Searching for the best lower bound from a fixed number of operators: the out-of-plane π electrons of diazomethane with its N2–N3 bond stretched to 2.40 Å

Diazomethane (CH₂N₂, SMILES C=[N+]=[N-], with its heavy atoms numbered from the left), with its N2–N3 bond stretched from 1.13 to 2.40 Å. Bond lengths in Å: C–N2 1.25. We keep 4 electrons in 3 localized RHF/6-31G orbitals, and freeze the other 18. Filled in the mean field: 1 = p(N3), 2 = π(C–N2). Empty: 3 = π*(C–N2).

Let a_p and b_p remove an up and a down electron from orbital p, and E_pq = a_p†a_q + b_p†b_q. Then H = Σ h_pq E_pq + ½ Σ (pq|rs) (E_pq E_rs − δ_qr E_ps) is defined by these rounded integrals, with h_pq = h_qp and (pq|rs) = (qp|rs) = (rs|pq). Any others are set to zero. That can drop small repulsion integrals, apart from their mean field, which we add to h. With that and the rounding, this H is only a model of the active space. Energies are in millihartree.
h11 = −1490, h22 = −1339, h33 = −1009, h12 = −10, h13 = −7, h23 = 115
(11|11) = 692, (11|22) = 179, (11|33) = 176, (22|22) = 498, (22|33) = 507, (33|33) = 540
(23|23) = 162
(11|13) = 19, (11|23) = −36, (22|13) = −8, (22|23) = −43, (33|12) = −2, (33|13) = −9, (33|23) = −21
(12|23) = −4, (13|23) = −2

E₀ is the lowest energy of this finite-basis H for 4 electrons with total spin 0. ⟨H⟩ is linear in the moments γ_pq = ⟨E_pq⟩ and Γ(pq|rs) = ⟨E_pq E_rs⟩ − δ_qr γ_ps, the spin-free one- and two-electron reduced density matrices (RDMs). As H is real, we can take the state to be real, with γ_pq = γ_qp and Γ(pq|rs) = Γ(rs|pq) = Γ(qp|sr). Minimizing ⟨H⟩ over all values of the moments that meet a chosen set of necessary conditions is a semidefinite program, and gives a lower bound (the variational 2-RDM method, or bootstrap).

Our operators are the excitations E_pq, the triplet excitations M_pq = √6 b_p†a_q, the singlet pairs S_pq = b_q a_p + b_p a_q, the triplet pairs T_pq = √6 a_q a_p, the hole pairs S† and T†, and c_p = √2 a_p and c†. The square roots only clear fractions. Averaging a state over all directions of its spin leaves γ and Γ unchanged, so we always do so, for trial states too. Then γ and Γ determine the averages of our operators' products. Normal ordering gives
⟨M_pq†M_rs⟩ = 3δ_pr γ_qs − Γ(qp|rs) − 2Γ(qs|rp)
⟨S_pq†S_rs⟩ = Γ(pr|qs) + Γ(ps|qr)
For holes, add 2δ_pq w_rs + 2δ_rs w_pq − δ_ps w_rq − δ_rq w_ps to each Γ(pq|rs), where w = δ − γ.

The N-representability conditions that we impose are:
- Sum rules, two for the number of electrons and one for the total spin: R = Σ γ_pp − 4, R_pq = Σ_r Γ(pq|rr) − 3γ_pq and V_pq = Σ_r Γ(pr|rq) are zero.
- Box bounds: 0 ≤ γ_pp ≤ 2, 0 ≤ Γ(pp|qq) ≤ 4, and any other γ is within ±1 and Γ within ±2.
- ⟨A†A⟩ ≥ 0 for each single operator A above.
- The square O†O has ⟨O†O⟩ ≥ 0 for every real combination O of the operators in a chosen basis, so that their moment matrix ⟨A†B⟩ is positive semidefinite. It has a block for each type of operator, and the constant 1 counts as type E. Complete blocks give the P (S, T), Q (S†, T†) and G (E, M) conditions. With only two holes, Q alone would already be exact.

This H is small enough to diagonalize, so we do that first. To make a trial state, we take the main kets of the exact lowest state, and optimize and round their amplitudes. This trial state, which we don't normalize, gives an upper bound. In its kets, pq creates the singlet pair a_p†b_q† + a_q†b_p†, and pp creates a_p†b_p†.
ψ = 50|11 22⟩ − 11|11 33⟩
Its energy is U ≈ −3788.135, and its correlation energy, counted from its first ket, is 36. The orbitals hold 2.00, 1.91 and 0.09 electrons. By the gap we mean U minus the lower bound, and by a gain or loss a rise or fall of the lower bound. We also solve with complete blocks beforehand, and use that bound and E₀ to judge our progress and decide when to stop.

We start with an empty basis. The bound is then −4375.

We may add 6 operators, and want the smallest gap. We first choose them greedily. At each step we look for single operators or small groups that would rule out the current minimizer, and shortlist them, mainly by cheap estimates that use ψ. We try each candidate by solving again, and keep the one that raises the bound most per operator. Those that we show or work through are picked afterwards: the winner, and a sample that favours large gains and violations. Choices are made before rounding, and ties or very near ties are broken arbitrarily. Gains, losses and computed bounds follow from the rounded gaps, so a very small gain or loss shows as zero. Moments, matrix entries, weights and other diagnostics are each rounded from unrounded values, so they can disagree in the last digits, or show as zero when small. Numbers are computed in floating point unless they are called proved. Proved bounds are rounded outwards, and the windows between them come from the printed numbers, as do percentages. By the minimizer we mean the optimal moments, taken near their analytic centre if they aren't unique.

The dual solution is a certificate: it writes ⟨H⟩ as the bound plus nonnegative terms, such as weighted squares. A term's slack is its value in ψ, so the slacks add up to the gap and show where the bound, or ψ, falls short. In a tight certificate, an operator's square can therefore have a large weight only if the operator nearly annihilates ψ. A certificate's split into squares isn't unique, so squares that we quote in different places can come from different splits.

Step 1. The gap is 587. We try 22 candidates, and show 12.
Terms with most slack, taking at most one from each block: 162(2 + Γ(23|23)) has 256; 41(2 + Γ(11|13)) has 83; 35(2 + Γ(23|33)) has 69.
(a) The minimizer has Γ(23|23) = −2 (−0.42 in ψ; coefficient 162 in ⟨H⟩, counting every term with this moment), γ22 = 2, γ33 = 0, Γ(22|33) = 0 and Γ(23|32) = 0. For O = M23 − 0.6 M32,
⟨O†O⟩ = [3γ33 − 2Γ(22|33) − Γ(23|32)] + 0.36[3γ22 − 2Γ(22|33) − Γ(23|32)] + 3.6Γ(23|23) = 0.00 + 2.16 − 7.20 = −5.04, against 0.83 in ψ.
Adding M23 and M32 would constrain Γ(23|23), whose box-bound term has slack 256. They gain 288.
(b) The minimizer has Γ(22|22) = 2 and Γ(33|33) = 0. For O = S33 + 0.6 S22,
⟨O†O⟩ = 2Γ(33|33) + 0.72Γ(22|22) + 2.4Γ(23|23) = 0.00 + 1.44 − 4.80 = −3.36, against 0.55 in ψ.
Adding S22 and S33 would constrain Γ(23|23), whose box-bound term has slack 256. They gain 288.
(c) The minimizer has Γ(11|13) = −2 (0.00 in ψ; coefficient 38 in ⟨H⟩), γ13 = 0.67 (0.00 in ψ; coefficient −14 in ⟨H⟩), γ11 = 2, Γ(11|11) = 2, Γ(11|33) = 0 and Γ(13|31) = 0. For O = M11 − M13,
⟨O†O⟩ = [3γ11 − 3Γ(11|11)] + [3γ33 − 2Γ(11|33) − Γ(13|31)] − 2[3γ13 − 3Γ(11|13)] = 0.00 + 0.00 − 16.02 = −16.02, against 0 in ψ.
Adding M11 and M13 would constrain Γ(11|13), whose box-bound term has slack 83. They gain 142.
Gains from other candidates: E12, E23 and E33 → 104; E23 and E32 → 271; M12, M22 and M23 → 54; M22 and M23 → 38; M22, M23 and M31 → 83; M23 and M33 → 70; S13, S22 and S33 → 334; S11† and S13† → 142; S22† and S33† → 288.
We keep M23 and M32. To see why M23 and M32 go together, note that M23|11 33⟩ = −M32|11 22⟩. These kets have amplitudes −11 and 50 in ψ, so they cancel in M23 − 0.22 M32. Its square averages to 0 in ψ, against 0.28 for M23 alone. The new certificate has M32 in the square of M23 − 0.22 M32, with weight 121, and its cross terms with M32 supply all of the coefficient 162 of Γ(23|23) in ⟨H⟩.

In tables, O combines the new operators, and perhaps some already in the basis, so that its square has a negative average at the minimizer.

Step 2. The gap is 298.7. We try 22 candidates, and show 8.
Terms with most slack: 41(2 + Γ(11|13)) has 83; 35(2 + Γ(23|33)) has 69.
The off-diagonal moments that lower the minimizer's energy most, relative to ψ, are Γ(22|23) = 2 (0.00 in ψ; coefficient −86 in ⟨H⟩), γ23 = −0.67 (0.00 in ψ; coefficient 230 in ⟨H⟩), Γ(11|13) = −2 (0.00 in ψ; coefficient 38 in ⟨H⟩) and Γ(13|33) = 2 (0.00 in ψ; coefficient −18 in ⟨H⟩).
The minimizer has Γ(11|13) = −2 (0.00 in ψ; coefficient 38 in ⟨H⟩) and γ13 = 0.67 (0.00 in ψ; coefficient −14 in ⟨H⟩). For A = M11, B = M13 and C = M22,
⟨A†A⟩ = 3γ11 − 3Γ(11|11) = 0
⟨A†B⟩ = 3γ13 − 3Γ(11|13) = 8, ⟨B†B⟩ = 3γ33 − 2Γ(11|33) − Γ(13|31) = 0
⟨A†C⟩ = −Γ(11|22) − 2Γ(12|21) = 0, ⟨B†C⟩ = −2Γ(12|23) − Γ(13|22) = −2, ⟨C†C⟩ = 3γ22 − 3Γ(22|22) = 0
So O = A − B − 0.2C has ⟨O†O⟩ = −17, against 0 in ψ.
Adding M11, M13 and M22 would constrain Γ(11|13), Γ(13|22), Γ(22|23), Γ(12|33) and 2 more, whose box-bound terms have slack 83 + 41 + 19 + 16 + 17 = 176. They gain 266.6, and separately they gain 9.4, 16.0 and 37.4.
Other candidates:
add | O | ⟨O†O⟩ | in ψ | gain
E12, E23, E33 | E12 − E23 − E33 | −12 | 0.3 | 98.7
M12 | M12 + M23 | −12 | 0.3 | 56.3
M21 | M21 + 0.6 M32 | −4.9 | 2.3 | 46.4
M22 | M22 + M23 | −16 | 0.3 | 37.4
M33 | M23 − M33 | −12 | 0.3 | 69.4
S11, S13 | S13 + 0.6 S11 | −3.3 | 1.5 | 78.2
S11†, S13† | S11† + S13† | −11 | 0 | 141.4
We keep M11, M13 and M22. The new certificate has M11 in the square of M22 + 0.95 M11 − 0.06 M13 + 0.03 M23 + …, with weight 176.

Step 3. The gap is 32.1. We try 3 candidates, and show 2.
(a) The minimizer has Γ(12|32) = 2 (0.00 in ψ; coefficient −8 in ⟨H⟩), γ11 = 2.00, γ22 = 1.90, Γ(11|22) = 3.81, Γ(12|21) = −1.90, Γ(22|33) = 0.00 and Γ(23|32) = 0.00. For O = M21 + 0.6 M32,
⟨O†O⟩ = [3γ11 − 2Γ(11|22) − Γ(12|21)] + 0.36[3γ22 − 2Γ(22|33) − Γ(23|32)] − 3.6Γ(12|32) = 0.28 + 2.05 − 7.20 = −4.87, against 2.3 in ψ.
Adding M21 would constrain γ12 and Γ(12|32), whose box-bound terms have slack 16.0 + 16.0 = 32.0. It gains 31.8.
(b) The minimizer has Γ(12|32) = 2 (0.00 in ψ; coefficient −8 in ⟨H⟩). For A = M12 and B = M23,
⟨A†A⟩ = 3γ22 − 2Γ(11|22) − Γ(12|21) = 0
⟨A†B⟩ = −3Γ(12|32) = −6, ⟨B†B⟩ = 3γ33 − 2Γ(22|33) − Γ(23|32) = 0.29
So O = A + B has ⟨O†O⟩ = −12, against 0.3 in ψ.
Adding M12 would constrain γ12 and Γ(12|32), whose box-bound terms have slack 16.0 + 16.0 = 32.0. It gains 31.9.
We keep M12, which moves an electron from π(C–N2) to p(N3) and flips its spin. Since M12 puts an electron into the nearly full p(N3), it nearly annihilates ψ, and its square averages to about 0 there. The new certificate has M12 in the square of M13 + 0.95 M12 + 0.12 M11 + 0.06 M23 + …, with weight 22, and its cross terms with M12 supply all of the coefficient −8 of Γ(12|32) in ⟨H⟩.

With 6 operators added, the bound is −3788.318 and the gap is 0.183.

Later choices can make earlier ones redundant, so we next try swaps. We take out each of the added operators in turn, try up to 20 likely others in its place, and list the best of them. For up to seven rounds we make the best swap, unless it gains very little. After the first round, a table may show only the best swap and a random sample of the others.

Swap 1. The gap is 0.183.
take out | gap without it | put in | gap then
M11 | 128.2 | M33 | 0.183
M12 | 32.1 | M21 | 0.268
M13 | 145.2 | M31 | 36.8
M22 | 110.1 | M33 | 0.183
M23 | 374 | M21 | 334
M32 | 295.9 | M31 | 287.9
These swaps would gain very little, if anything, so we stop.

A greedy search favours the blocks that it has already opened. So for each block that lacks more than 3 operators at the start, we also try filling it first, and using the others only once it stops gaining. In both stages we undo any last steps that gain little per operator. These are the operators picked, with the gap after each:
Block E first: E23 and E32 → 316; E12, E31 and E33 → 87.4; E13 → 60.2.
Block M first: we end with the same operators as the greedy search.
Block S first: S22 and S33 → 298.7; S23 → 211.2; S13 → 161.9; S12 → 58.4; S11 → 30.1.
Block S† first: S22† and S33† → 298.7; S11† and S13† → 135.4; S23† → 68.4; S12† → 0.143.
We also try a beam search, with a tighter shortlist. It extends each basis by only its most promising candidates, and keeps the best four such bases of each size, counting those with equal gaps as one. It ends with the same operators as the greedy search.

We can also work downwards, by completing blocks and then repeatedly dropping the new operators that the certificate needs least, until few enough are left:
blocks completed | new operators | gap with them all | left after pruning | gap
M | 9 | 0.143 | M13, M21, M23, M31, M32, M33 | 13.45
all | 43 | 0.143 | S11†, S12†, S13†, S22†, S23†, S33† | 0.143
We also try completing block E, but even that doesn't beat the greedy choice, so we don't prune it.

The best choice that we kept is S11†, S12†, S13†, S22†, S23† and S33†, with a gap of 0.143 against the greedy 0.183. It has 0 operators in common with the greedy choice.

Completing every block, which gives all of P, Q and G, would leave a gap of 0.143. Adding the T1 and T2 conditions as well, ⟨O†O + OO†⟩ ≥ 0 for every cubic O, would leave 0.143.

For a proof in whole numbers, we take the conditions that we chose, and leave out operators or split blocks wherever that loses little. We then search for whole numbers near their sum-of-squares certificate for 10⟨H⟩, by lattice reduction and simulated annealing. Each Gram matrix Z below is given by its lower triangle. It is positive semidefinite, since in Gaussian elimination every pivot is positive, and so Σ Z_AB ⟨A†B⟩ ≥ 0.

S11†: 4098
S12†: 60 3834
S23†: 0 −15 2533
S13†: 140 −75 40 1989
S22†: 0 60 −110 −20 1816
S33†: 0 −10 0 0 405 91
Pivots: 4098, 3833, 2533, 1982, 1810, 0.29

Sum rules: 952 R − 2281 R11 − 120 R12 − 130 R13 + 237 R22 − 570 R23 + 2052 R33 − 2455 V11 − 120 V12 − 50 V13 − 1379 V22 + 150 V23 + 466 V33
Subtract the averages of all these from 10⟨H⟩. For example, these coefficients of 10⟨H⟩ split as follows:
γ12: −200 = −560 (S†) + 360 (sum rules)
γ13: −140 = −530 (S†) + 390 (sum rules)
γ23: 2300 = 590 (S†) + 1710 (sum rules)
Γ(11|13): 380 = 560 (S†) − 180 (sum rules)
Γ(11|23): −720 = −150 (S†) − 570 (sum rules)
Γ(12|23): −80 = −30 (S†) − 50 (sum rules)
Γ(12|32): −80 = −80 (S†)
Γ(12|33): −40 = 80 (S†) − 120 (sum rules)
Γ(13|22): −160 = −30 (S†) − 130 (sum rules)
Γ(23|23): 1620 = 1620 (S†)
The remainder is −36924 − 480γ11 + 248Γ(22|33), which by the box bounds is at least −37884.
So E₀ ≥ −37884/10. The computed bound was −3788.278, so this shorter proof gives up 0.122.

With the trial state, we have proved −3788.400 ≤ E₀ ≤ −3788.135, a window of 0.265, or 0.74% of ψ's correlation energy. Our earlier diagonalization gave E₀ ≈ −3788.278, so the lower bound is off by 0.122 and the upper by 0.143.